Bounds on the lowest ²A₁ and ⁴E levels of three electrons on charges 3/2, 1/2, 3/2, 3/2 and 3/2 (trigonal bipyramid, R = 1.5 bohr)

Three electrons move in the continuum around fixed point charges: X(1) and X(2) are the poles of a trigonal bipyramid with every edge R, and X(3), X(4) and X(5) go round its equator, where R = 1.5. In atomic units Ĥ = h₁ + h₂ + h₃ + 1/r₁₂ + 1/r₁₃ + 1/r₂₃, with h = −∇²/2 − (3/2)/r_X(1) − (1/2)/r_X(2) − (3/2)/r_X(3) − (3/2)/r_X(4) − (3/2)/r_X(5). Energies omit the Coulomb energy among the centres, 3·(3/4)/1.5 + 6·(9/4)/1.5 + (3/4)/2.449 ≈ 10.806. The point group is C3v, with X(1) at (0, 0, 1.04), X(2) at (0, 0, −1.41) and X(3) at (0.87, 0, −0.19) and the others placed by symmetry. In each of the sectors ²A₁ (totally symmetric) and ⁴E (transforming like x), the levels are E₀ ≤ E₁ ≤ …, with each multiplet counted once. Enclose E₀.

Bounds are rounded outwards (lower ones and ρ down, upper ones up). Percentage gaps come from the printed numbers.

The simplest bound unites the centres. With the hydrogen-like g_A = −∇²/2 − 6.5/r_A, h = (3/13)g_X(1) + (1/13)g_X(2) + (3/13)g_X(3) + (3/13)g_X(4) + (3/13)g_X(5), so dropping the repulsion and filling each g's shells gives at least −47.53125 for doublets (1s² 2s) and −31.6875 for quartets (1s 2s 2p). The states of h below −1.01 are counted by the eigenvalues above 1 of its Birman–Schwinger kernel. Expanding that in 1425 Sturmians, with a bound on the rest, shows that eigenvalue number 30 is at most 0.951, so there are only 29: 10×a₁ + 9×e + a₂. Gaussian orbitals |i⟩ approximate those, and 2×a₁ + 2×e more allow for correlation. Bounds on their residuals prove h ≥ Σ eᵢ|i⟩⟨i| − 1.01(1 − P), where P projects on all 35. These are the main ones used below, with their radius about the centre of charge, their mean inverse distance from each kind of centre (which shows where they sit) and their e:

orbital | √⟨r²⟩ | ⟨1/r_X(1)⟩ | ⟨1/r_X(2)⟩ | ⟨1/r_X(3)⟩ | e
1a₁ | 0.993 | 0.97 | 0.67 | 1.05 | −5.167
2a₁ | 1.33 | 1.45 | 0.65 | 0.75 | −3.736
1e | 1.28 | 0.67 | 0.62 | 1.04 | −3.731
3a₁ | 1.90 | 0.65 | 0.94 | 0.63 | −2.507
4a₁ | 2.0 | 0.62 | 0.56 | 0.61 | −2.344
2e | 1.9 | 0.60 | 0.46 | 0.64 | −2.209

Without repulsion a configuration has its bare energy, the sum of its e. Bazley's projection restores part of the repulsion: by Cauchy–Schwarz, 1/r₁₂ is at least the operator that is (Q r₁₂ Q)⁻¹ on a set Q of orbital pairs and 0 elsewhere. One use of it is to split Ĥ into pairs, as half the sum of hᵢ + hⱼ + 2/rᵢⱼ. Each term is then above −7.692 (³A₁) as a triplet and −8.658 (¹A₁) as a singlet. That gives (3/4)(−7.692 − 8.658) ≥ −12.263 for doublets, which have on average 3/2 pairs of each kind, and (3/2)(−7.692) ≥ −11.538 for quartets, whose three pairs are all triplets. With the three projected repulsions kept together, a state with an electron outside P is only known to lie above the other two electrons' bound plus that electron's −1.01. That is a ceiling on the bounds, at −9.459 − 1.01 = −10.469 for doublets and −8.286 − 1.01 = −9.296 for quartets. With all pairs in Q, the sectors with the lowest bounds are:

sector | lowest configuration | bare | configurations | E₀ ≥
²A₁ | (1a₁)² 2a₁ | −5.167 − 5.167 − 3.736 = −14.070 | 2597 | −11.877
²E | (1a₁)² 1e | −5.167 − 5.167 − 3.731 = −14.065 | 4763 | −11.845
²A₂ | 1a₁ (1e)² | −5.167 − 3.731 − 3.731 = −12.629 | 2157 | ceiling
⁴E | 1a₁ 2a₁ 1e | −5.167 − 3.736 − 3.731 = −12.634 | 2178 | −10.810
⁴A₂ | 1a₁ (1e)² | −5.167 − 3.731 − 3.731 = −12.629 | 1078 | −10.793
⁴A₁ | 1a₁ 2a₁ 3a₁ | −5.167 − 3.736 − 2.507 = −11.410 | 1111 | −9.839

The next bare energies in ²A₁ are (1a₁)² 3a₁ at −12.841, (1a₁)² 4a₁ at −12.678 and 1a₁ (2a₁)² at −12.639. The next bare energies in ⁴E are 1a₁ 1e 3a₁ at −11.405, 1a₁ 1e 4a₁ at −11.242 and 1a₁ 2a₁ 2e at −11.112. With Q limited to pairs of the lowest orbitals (38 s in all), the ceiling and the first two levels' bounds are:

orbitals | ²A₁ ceiling | E₀ ≥ | E₁ ≥ | ⁴E ceiling | E₀ ≥ | E₁ ≥
2 | −10.558 | −12.630 | −12.056 | −9.909 | −12.061 | −11.407
4 | −10.528 | −12.026 | −12.008 | −9.339 | −10.918 | −10.823
5 | −10.515 | −11.979 | −11.850 | −9.324 | −10.903 | −10.657
8 | −10.504 | −11.959 | −11.283 | −9.322 | −10.884 | −10.410
13 | −10.496 | −11.928 | −10.992 | −9.311 | −10.850 | −9.827
18 | −10.491 | −11.919 | −10.978 | −9.307 | −10.843 | −9.814
29 | −10.487 | −11.908 | −10.970 | −9.304 | −10.832 | −9.806
31 | −10.473 | −11.889 | −10.947 | −9.299 | −10.823 | −9.792
35 | −10.469 | −11.877 | −10.941 | −9.296 | −10.810 | −9.786

For a normalized ψ of K symmetrized correlated Gaussians, λ = ⟨Ĥ⟩ is an upper bound and r = (Ĥ − λ)ψ is the residual. If λ < ρ ≤ E₁, then (Ĥ − E₀)(Ĥ − ρ) ≥ 0, which gives Temple's E₀ ≥ λ − ‖r‖²/(ρ − λ). Even with half its kinetic energy, h is certified to stay above −6.3. So with T the electrons' kinetic energy and any s > 0, Ĥ + c ≥ (T + s)/2 for c = 18.9 + s/2. Dividing the product by Ĥ + c discounts the residual's short wavelengths, and gives the weighted bound E₀ ≥ λ − μ(ρ + c)/(ρ − λ) for a certified μ ≥ 2⟨r|(T + s)⁻¹|r⟩. Both norms are rounded up far enough to cover the rounding of λ.

²A₁ has ρ = −10.941, s = 5 and c = 21.4:

K | λ | ‖r‖² | μ | Temple's bound | weighted bound | seconds
1 | −11.359 | 6.61 | 0.481 | −27.2 | −23.395 | 0.3
2 | −11.537 | 6.15 | 0.336 | −21.9 | −17.434 | 0.6
4 | −11.661 | 4.43 | 0.158 | −17.82 | −13.957 | 1.1
8 | −11.733 | 3.76 | 0.0918 | −16.49 | −12.946 | 2.8
16 | −11.771 | 2.42 | 0.0346 | −14.69 | −12.208 | 7.9
32 | −11.785 | 1.39 | 0.0113 | −13.44 | −11.926 | 26
64 | −11.7892 | 0.864 | 0.00388 | −12.81 | −11.8371 | 85

In the last row ρ − λ = 0.8482, so the weighted bound subtracts 0.00388·10.459/0.8482 ≤ 0.0479.

⁴E has ρ = −9.786, s = 5 and c = 21.4:

K | λ | ‖r‖² | μ | Temple's bound | weighted bound | seconds
1 | −10.275 | 6.34 | 0.508 | −23.3 | −22.341 | 0.2
2 | −10.470 | 6.12 | 0.339 | −19.42 | −16.227 | 0.5
4 | −10.649 | 5.30 | 0.165 | −16.80 | −12.870 | 1.2
8 | −10.715 | 3.64 | 0.0736 | −14.64 | −11.636 | 3.5
16 | −10.742 | 2.68 | 0.0371 | −13.55 | −11.193 | 8.6
32 | −10.756 | 1.65 | 0.0122 | −12.46 | −10.903 | 25
64 | −10.7612 | 0.938 | 0.00395 | −11.724 | −10.8083 | 88

In the last row ρ − λ = 0.9752, so the weighted bound subtracts 0.00395·11.614/0.9752 ≤ 0.0471.

Here are the lower bounds together. In brackets is each one's gap to the best upper bound, relative to the ionization energy (the ion's ground energy, from a separate trial function, less this level's upper bound: −9.417 + 11.789 = 2.372 for ²A₁) and the mean electron repulsion (1.785 for ⁴E).

method | ²A₁ | ⁴E
united centres | −47.532 (1507%) | −31.688 (1172%)
bare | −14.070 (96%) | −12.634 (105%)
pairs | −12.263 (20%) | −11.538 (44%)
Bazley, 35 orbitals | −11.877 (3.7%) | −10.810 (2.7%)
Temple | −12.81 (43%) | −11.724 (54%)
weighted | −11.8371 (2.0%) | −10.8083 (2.6%)
E₀ ∈ | [−11.8371, −11.7892] | [−10.8083, −10.7612]

⁴E − ²A₁ is in [0.9809, 1.0759], and the first row whose bound on ⁴E proves that order is "pairs". Adding at least 10.806 for the centres puts ²A₁ above −1.032, at least 2.343 above separated centres with one 1s electron on a charge 3/2, one 1s electron on another charge 3/2 and one 1s electron on another charge 3/2 (−9/8 − 9/8 − 9/8 = −3.375). Adding at least 10.806 for the centres puts ⁴E above −0.003, at least 3.372 above separated centres with one 1s electron on a charge 3/2, one 1s electron on another charge 3/2 and one 1s electron on another charge 3/2. With only ²E ≥ −11.845 from Bazley's projection, this does not prove ²A₁ to be the lowest doublet. With only ⁴A₂ ≥ −10.793 from Bazley's projection, this does not prove ⁴E to be the lowest quartet. The last trial functions have these means, which are not bounds (Σ runs over the electrons or their pairs, and equivalent centres are averaged):

state | kinetic energy | r₁₂ | Σ1/rᵢⱼ | Σ1/r_X(1) | Σ1/r_X(2) | Σ1/r_X(3)
²A₁ | 4.165 | 1.72 | 2.110 | 3.148 | 2.009 | 2.742
⁴E | 5.072 | 1.90 | 1.785 | 2.962 | 1.918 | 2.715